Weighted clusters for the mixed-spin (1/2, 1) Heisenberg model on a modulated honeycomb lattice, J = (1, 0.3)

Spins 1/2 (A sites) and 1 (B sites) sit on an infinite honeycomb lattice with a periodic pattern of couplings. Its 2D cell has eight sites (A1 to A6, B1, B2), and A4(0,−1) is A4 shifted by (0,−1) cells. Each cell's twelve bonds form two symmetry classes:
class 1, J₁ = 1: A1–B1, A2–B1, A3–B2, A4–B2, A5–B1, A6–B2 (making three-arm stars)
class 2, J₂ = 0.3: A1–A4(0,−1), A1–A6, A2–A3, A2–A4(−1,0), A3–A5(0,1), A5–A6(−1,0) (making hexagons)
H = Σ J Sᵢ·Sⱼ counts each bond once, with ħ = 1. Bound the ground-state energy per site, e.

Bounds are rounded outwards (lower ones down, upper ones up), and a tiny safety margin can shift even round values. Unless stated otherwise, gaps and percentages come from the printed numbers.

Let c₁, c₂ be the means of ⟨S·S⟩ over each class. Then e = 0.75 c₁ + 0.225 c₂. Adding angular momenta shows 3c₁ ≥ −5/2 on a three-arm star (B1, A1, A2, A5) and c₁ + 2c₂ ≥ −3/2 on a three-arm star (A1, A6, A4(0,−1), B1). Multiplying by 0.2125 and 0.1125 and summing gives e ≥ −0.7000.

Any state bounds e from above. These repeat a unit along the given cell vectors, perhaps with commuting or disjoint gates on top, so that interval arithmetic can evaluate them on the infinite lattice.
optimized unit | repeated by | e ≤
eight unentangled spins | (1,0) (0,1) | −0.4312
eight spins with 12 commuting gates exp(−iθSᶻSᶻ), one a bond, in local axes | (1,0) (0,1) | −0.5967
two 8-site clusters | (1,0) (1,−2) | −0.6491
three 8-site clusters joined by six 4-site gates | (1,1) (1,−2) | −0.6522

For Anderson's cluster bound, spread one cell's total couplings, 6 for c₁ and 1.8 for c₂, over the matching terms in a cluster, to make an operator W. Averaged over its symmetry copies, ⟨W⟩ = 8e in the ground state, so e ≥ λ/8 for its lowest eigenvalue λ. The weights can be tuned, and other terms added with weights that cancel over equivalent places, since neither changes that average. These are six of 47 clusters tried with tuned weights, each the best trade-off of bound and simplicity in its size range, except III, picked as a weaker contrast:
I, A1 with its three neighbours and two further sites: A1, B1, A6, A4(0,−1), A2, A5
II, B1 with its three neighbours and four further sites: B1, A1, A2, A5, A4(−1,0), A6(−1,0), A3, A3(0,−1)
III, a hexagon with two of its six neighbours: A1, A6, B2, A3, A2, B1, A4, A5
IV, B1 with its three neighbours and six further sites: B1, A1, A2, A5, A3, A6, A3(0,−1), A4(−1,0), A4(0,−1), A6(−1,0)
V, B1 with its three neighbours and seven further sites: B1, A1, A2, A5, A4(−1,0), A6(−1,0), B2(−1,0), A3, A3(0,−1), A6, A4(0,−1)
VI, A1 with its three neighbours and ten further sites: A1, B1, A6, A4(0,−1), A5(1,0), A2(1,−1), A3(1,−1), A2, A5, A3, A3(0,−1), A4(−1,0), A6(−1,0), B2(−1,0)

The table has certified lower bounds on e, with the number of free weights in brackets. The gap is from a row's best bound to the best trial state's energy, relative to that energy's magnitude, 0.6522.
cluster | sites | bonds by class | equal weights | tuned weights | added pair terms | added four-site terms | gap | seconds
I | 6 | 3+2 | −0.7004 | −0.6898 (1) | −0.6897 (2) | −0.6897 (3) | 5.7% | 0.1
II | 8 | 3+4 | −0.6790 | −0.6772 (2) | −0.6745 (7) | −0.6742 (27) | 3.4% | 0.4
III | 8 | 6+2 | −0.6944 | −0.6863 (1) | −0.6858 (2) | −0.6857 (3) | 5.1% | 0.3
IV | 10 | 3+6 | −0.6717 | none free | −0.6716 (1) | none free | 3.0% | 0.1
V | 11 | 5+6 | −0.7135 | −0.6708 (4) | −0.6683 (18) | not run | 2.5% | 2
VI | 14 | 5+10 | −0.7375 | −0.6708 (6) | −0.6645 (29) | not run | 1.9% | 23
On VI, tuned weights close 78% of the gap from −0.7375 and added pair terms 7.4%.

Number the sites of V from 1 to 11. Each row's terms share its weight evenly.
for | terms | equal weight | mean in a ground state of that W | tuned weight
c₁ | 1–2 | 1.2 | −0.792 | 2
c₁ | 1–3, 1–4 | 2.4 | −0.835 | 3.9
c₁ | 5–7, 6–7 | 2.4 | −0.995 | 0.1
c₂ | 2–10, 2–11 | 0.6 | −0.274 | 0.5
c₂ | 3–5, 4–6 | 0.6 | −0.061 | 0.7
c₂ | 3–8, 4–9 | 0.6 | −0.273 | 0.6
Equal weights let c₁ be −0.995 on 5–7 but −0.792 on the equivalent 1–2. Tuning gives these two terms the weights 0.050 and 2.0, and both means become −0.827 in a mixture of the tuned W's lowest states. For total Sᶻ = 1/2, 3/2, 5/2, 7/2, 9/2, W's lowest levels are −5.3677, −5.3677, −5.3272, −5.2479, −4.6458, and no other sector goes below the least of them. With these rounded weights, interval Cholesky factorization proves W ≥ −5.3677, so e ≥ −0.6710. The table's −0.6708 comes from a separate certificate, with the weights tuned to seven decimals.

That optimum still tells apart operators that the lattice makes equivalent. Added terms equalize the sets (a), (b) and (c) in turn, each the best of up to four tried, using eight of the 14 further free weights.
set | added terms | mean just before its turn | weight
(a) | S·S on 1–5, 1–6 | 0.274 | −0.34
(a) | S·S on 1–8, 1–9 | 0.280 | 0.01
(a) | S·S on 1–10, 1–11 | 0.277 | −0.06
(a) | S·S on 3–7, 4–7 | 0.316 | 0.39
(b) | S·S on 5–9, 6–8 | 0.192 | −0.12
(b) | S·S on 5–10, 6–11 | 0.199 | −0.09
(b) | S·S on 8–11, 9–10 | 0.248 | 0.21
(c) | S·S on 2–3, 2–4 | 0.247 | 0.34
(c) | S·S on 3–4 | 0.246 | −0.41
(c) | S·S on 5–6 | 0.248 | 0.22
(c) | S·S on 8–10, 9–11 | 0.233 | −0.15
The six earlier weights are now 1.93, 3.75, 0.32, 0.53, 0.68, 0.59. With this rounding, W ≥ −5.3477, so e ≥ −0.6685, a gain of 0.0025. With unrounded weights, the three steps bring 47.7%, 44.7% and 7.6% of the gain. The table's −0.6683 comes from a separate certificate, with all 18 free weights tuned to seven decimals.

The best lower bound is the table's entry for VI with added pair terms, whose certificate isn't printed. So −0.6645 ≤ e ≤ −0.6522, which is 0.2210 to 0.2333 below the unentangled state's −0.4312. Quantum Monte Carlo on 800 sites at temperature 1/20 gives an uncertified −0.6562 ± 0.0001, 67% of the way from the lower bound to the upper.
uncertified mean | optimum of cluster VI | best trial state | difference × coefficient in e
c₁ | −0.8260 | −0.8238 | 0.0017
c₂ | −0.1999 | −0.1529 | 0.0106
The last column adds up to 0.0123, which is cluster VI's gap.

Retuning cluster V, without added terms, at other values of J₂ gives these bounds, beside its uncertified means:
J₂ | e ≥ | c₁ | c₂
−0.3 | −0.6582 | −0.83 | 0.16
−0.1 | −0.6354 | −0.83 | 0.14
0.1 | −0.6392 | −0.83 | −0.20
0.5 | −0.7068 | −0.81 | −0.25
0.7 | −0.7472 | −0.80 | −0.28
1.1 | −0.8401 | −0.75 | −0.33
Used as a trial state at another J₂, the original ground state has energy e + (0.75 c₂)(J₂ − 0.3), which can't be below that row's bound. Since e ≤ −0.6522, J₂ = 1.1 gives c₂ ≥ (−0.8401 + 0.6522)/0.6 ≥ −0.314 and J₂ = 0.1 gives c₂ ≤ (−0.6392 + 0.6522)/(−0.15) ≤ −0.086.